The occupation of 3b₂ in the propargyl radical from energy bounds alone

The propargyl radical, H₂CCCH, is planar (yz), with C–C′–C″–H′ in that order along the twofold axis z. It has C–H = 1.09 Å, C–C′ = 1.37 Å, C′–C″ = 1.23 Å, C″–H′ = 1.07 Å and ∠HCC′ = 121°. Ĥ is the Coulomb Hamiltonian of 5 electrons (16 more are frozen) in 10 orbitals: 1b₁² 2b₂² 2b₁¹ of Hartree–Fock (ROHF) in cc-pVDZ, and the 7 virtual combinations closest to the STO-3G space. Its rounded integrals define a finite-basis problem, not the continuum one. Energies are in mEh, with totals counted from E(ROHF) = −115.243 Eh. The spin-averaged Fock levels are 1b₁ −431 (50% on C′), 2b₂ −385 (50% on C″), 2b₁ −126 (81% on C), 3b₂ 314 (46% on C″), 3b₁ 401 (50% on C′), 8a₁ 507 (36% on C″), 9a₁ 605 (47% on H), 4b₂ 722 (46% on C), 10a₁ 751 and 11a₁ 1362 (43% on C′). Percentages are uncertified weights of orbitals on sets of like atoms and, below, of vectors in excitations i → a of the ROHF determinant (only the largest are listed).

ψ is the lowest of 830 ²B₁ states (in C₂v), and A is the occupation of 3b₂, the number of electrons in that orbital. Operators are projected on these states. Enclose ⟨A⟩ in ψ from the concavity of the lowest energy of Ĥ + λA, using a sharp floor under the second level and these trial states, found anew at each λ in fixed orbitals: configuration interaction truncated by excitation rank. Bounds are rounded outwards. Widths are taken from the printed bounds; other table entries, intermediate steps and diagnostics use unrounded values.

As exceptions, the worked example's bounds on ⟨A⟩, its δ and each λ* come from the printed numbers. The Ritz bound U is rounded up, and Temple's L down.

The ROHF value is 0. A's spectrum lies between A₋ = 0 and A₊ = 2. With ψ as a trial state, the lowest ²B₁ level of Ĥ + λA obeys E₀(λ) ≤ E₀(0) + λ⟨A⟩. So ⟨A⟩ is enclosed by a Ritz bound U ≥ E₀(0) and Temple's L = E − σ²/(β − E) ≤ E₀(±λ), where E and σ are a trial state's mean energy and spread. β is the second level (at λ = 0, 67% 1b₁ → 2b₁) rounded down, and is proved by an untimed Cholesky factorization after lifting the lowest state. λ is in mEh.

CISDTQ (724 functions) has U = −68.7364. At λ = 10, L = −68.24998 − 1.5509²/(110 + 68.24998) ≈ −68.2635, so ⟨A⟩ ≥ (−68.2635 + 68.7364)/10 ≈ 0.0472. At λ = −10, L = −69.23961 − 1.5950²/(109 + 69.23961) ≈ −69.2539, so ⟨A⟩ ≤ (−68.7364 + 69.2539)/10 ≈ 0.0518.
λ | E | σ | β | L | ⟨A⟩
−50 | −71.4404 | 1.69 | 105 | −71.4567 | ≤ 0.0545
−20 | −69.7604 | 1.62 | 108 | −69.7751 | ≤ 0.0520
−10 | −69.2396 | 1.59 | 109 | −69.2539 | ≤ 0.0518
−5 | −68.9859 | 1.58 | 109 | −69.0001 | ≤ 0.0528
0 | −68.7365 | 1.57 | 110 | −68.7504 | –
5 | −68.4912 | 1.56 | 110 | −68.5049 | ≥ 0.0463
10 | −68.2500 | 1.55 | 110 | −68.2635 | ≥ 0.0472
20 | −67.7791 | 1.53 | 111 | −67.7923 | ≥ 0.0472
50 | −66.4521 | 1.47 | 113 | −66.4643 | ≥ 0.0454

Summed over excited states, the uncertified curvature −E₀″(0) is χ = 2×0.124²/781 (42% 2b₂² → 3b₂²) + 2×0.0916²/889 (23% 1b₁ 2b₂ → 3b₂ 3b₁) + 2×0.0716²/986 (24% 2b₂ 2b₁ → 3b₂ 3b₁) + 2×0.0822²/1232 (36% 1b₁ 2b₁ → 8a₁ 10a₁) + … ≈ 0.000166. If the uncertainty δ = U − L(0) = 0.0140 and χ stayed constant, ±λ would give a width of 2δ/λ + χλ, which is least, 0.0043, at λ* = √(0.0280/0.000166) ≈ 13. Of the actual 0.0046, rounding aside, about 59% comes from the errors of L, 37% from curvature and the rest from the error of U.

For each trial space, trying round λ in a range set by λ*, the excitation gap and A's spread, and with the width in units of 0.0495, the distance from ROHF's 0 to the uncertified true 0.0495:
trial | dimension | ms each | δ | λ* | best λ tried | lower | upper | width
ROHF | 1 | <0.1 | 720 | 2900 | 1000, −100 | A₋ | A₊ | 40
CIS | 9 | 0.2 | 540 | 2600 | 1000, −100 | A₋ | A₊ | 40
CISD | 92 | 0.7 | 24 | 540 | 1000, −100 | 0.00 | 0.35 | 7.1
CISDT | 372 | 8 | 16 | 440 | 1000, −100 | 0.01 | 0.25 | 4.8
CISDTQ | 724 | 46 | 0.014 | 13 | ±10 | 0.0472 | 0.0518 | 0.093

The largest changes of occupation from ROHF are 1b₁ −0.064, 2b₂ −0.053, 2b₁ +0.004, 3b₂ +0.049 and 3b₁ +0.059 (uncertified).

Varying C′–C″, with new orbitals but λ kept near its best value above, CISDTQ gives:
C′–C″ | ROHF value | β − U | δ | λ | lower | upper
1.10 Å | 0 | 227 | 0.0048 | ±10 | 0.0321 | 0.0341
1.23 Å | 0 | 179 | 0.014 | ±10 | 0.0472 | 0.0518
1.40 Å | 0 | 137 | 0.025 | ±10 | 0.0745 | 0.0834
1.70 Å | 0 | 131 | 0.026 | ±5 | 0.166 | 0.184
2.00 Å | 0 | 90 | 0.031 | ±5 | 0.298 | 0.326

So ⟨A⟩ rises at each step from 1.10 Å to 2.00 Å.